The first gap of a non-separable three-dimensional optical lattice, without searching the zone

An atom in the infinite continuum has H = −(∂x² + ∂y² + 1.5∂z²) + V, of period 2π in each coordinate, with

V = −C₁ − 1.5 C₂ − C₃ − 0.6 C₄ + 1.5 C₅
C₁ = cos x
C₂ = cos y
C₃ = cos z
C₄ = cos 2x
C₅ = cos x cos y cos z

All quantities are dimensionless, and Eₙ(k) is the nth Bloch level. Bound Δ = min E₂(k) − max E₁(k).

Bounds are rounded outwards (lower ones down, upper ones up). Percentages and bounds on Δ come from the printed numbers.

First compare with separable potentials. For factors in [−1, 1], a product falls short of 1 by at most the sum of their shortfalls, and is at most the mean of their squares. Both bounds are exact at the origin:

−2 + cos x + cos y + cos z ≤ C₅ ≤ 1/2 + (1/6) cos 2x + (1/6) cos 2y + (1/6) cos 2z
V ≥ V₋ = −3 + 0.5 cos x − 0.6 cos 2x + 0.5 cos z
V ≤ V₊ = 0.75 − cos x − 0.35 cos 2x − 1.5 cos y + 0.25 cos 2y − cos z + 0.25 cos 2z

Their bands are sums of one-dimensional bands, whose edges are periodic or antiperiodic levels. Leaving out the constants:

axis | V₋: band 1 starts above | V₋: band 2 starts above | V₊: band 1 ends below
x | −0.207 | 0.483 | −0.433
y | 0.000 | 0.250 | −0.635
z | −0.080 | 0.602 | −0.165

So E₁ ≤ 0.75 − 0.433 − 0.635 − 0.165 = −0.483 and, exciting along y, E₂ ≥ −3 − 0.207 + 0.25 − 0.08 = −3.037. These bounds overlap, so they don't decide whether there is a gap.

Next put walls at x, y, z = ±π. Every Bloch state is allowed by free (Neumann) walls, and every state within hard (Dirichlet) walls obeys any Bloch condition. So at all k, E₂ is at least the second free level N₂, and E₁ at most the first hard level D₁. The box's states separate by parity. Term by term V ≥ −(1×1 + 1.5×1 + 1×1 + 0.6×1 + 1.5×1) = −5.6, and subdividing the cell proves V ≥ v = −3.61.

The factor cosⁿ(x/2) vanishes on the walls, and has ⟨−∂x²⟩ = n²/(8n − 4) and ⟨cos hx⟩ = n!²/[(n − h)!(n + h)!]. The product with n = 3, 2 and 1 has kinetic energy 9/20 + 1/3 + 3/8, and ⟨C₁⟩ = 3/4, ⟨C₂⟩ = 2/3, ⟨C₃⟩ = 1/2, ⟨C₄⟩ = 3/10 and ⟨C₅⟩ = 1/4. So D₁ ≤ −0.896.

N₂ is the least of the second all-even free level and the other parities' lowest ones.

In large bases of sines and cosines, Ritz's method and a Schur complement, with V ≥ −3.61 on the omitted functions, give:

walls | first function | its energy | lowest level | second level
free | 1 | 0 | [−1.327, −1.326] | [−0.358, −0.357]
free | sin(z/2) | 0.875 | [−0.78725, −0.78724] | –
free | sin(y/2) | 1 | [−0.277, −0.276] | –
free | sin(x/2) | 0.75 | [−0.602, −0.601] | –
free | sin(y/2) sin(z/2) | 1.875 | [0.820, 0.821] | –
free | sin(x/2) sin(z/2) | 1.625 | [0.797, 0.798] | –
free | sin(x/2) sin(y/2) | 1.75 | [0.988, 0.989] | –
free | sin(x/2) sin(y/2) sin(z/2) | 2.4375 | [2.078, 2.079] | –
hard | cos(x/2) cos(y/2) cos(z/2) | −0.6875 | [−0.97575, −0.97574] | –

So N₂ ≥ −0.78725, from the sin(z/2) level, D₁ ≤ −0.97574, and Δ ≥ 0.18849. Conversely, E₂ ≤ −0.78724 at k = (0, 0, 1/2) and E₁ ≥ −0.97575 at (1/2, 1/2, 1/2), so Δ ≤ 0.18851. Reflected in the walls, a box's states are Bloch states, and here the walls lose nothing within the precision. Smaller bases, with at least one function for each level, fall short of that upper bound on Δ as follows.

kinetic energy up to | free functions | N₂ ≥ | D₁ ≤ | Δ ≥ | relative shortfall | time
1 | 10 | −2.77 | −0.68 | −2.09 | 1209% | 36 ms
2.5 | 28 | −1.78 | −0.68 | −1.10 | 684% | 84 ms
5 | 65 | −0.93 | −0.94 | 0.01 | 95% | 28 ms
10 | 158 | −0.7903 | −0.9745 | 0.1842 | 2.3% | 37 ms
20 | 400 | −0.78726 | −0.97572 | 0.18846 | 0.027% | 82 ms
40 | 1050 | −0.78725 | −0.97574 | 0.18849 | 0.011% | 0.2 s

Moving one pair of walls to 0 and 2π gives N₂ ≥ −1.281 and D₁ ≤ −0.549 for x; N₂ ≥ −1.304 and D₁ ≤ −0.182 for y; N₂ ≥ −1.1 and D₁ ≤ −0.772 for z. Each of these fails to separate the bands.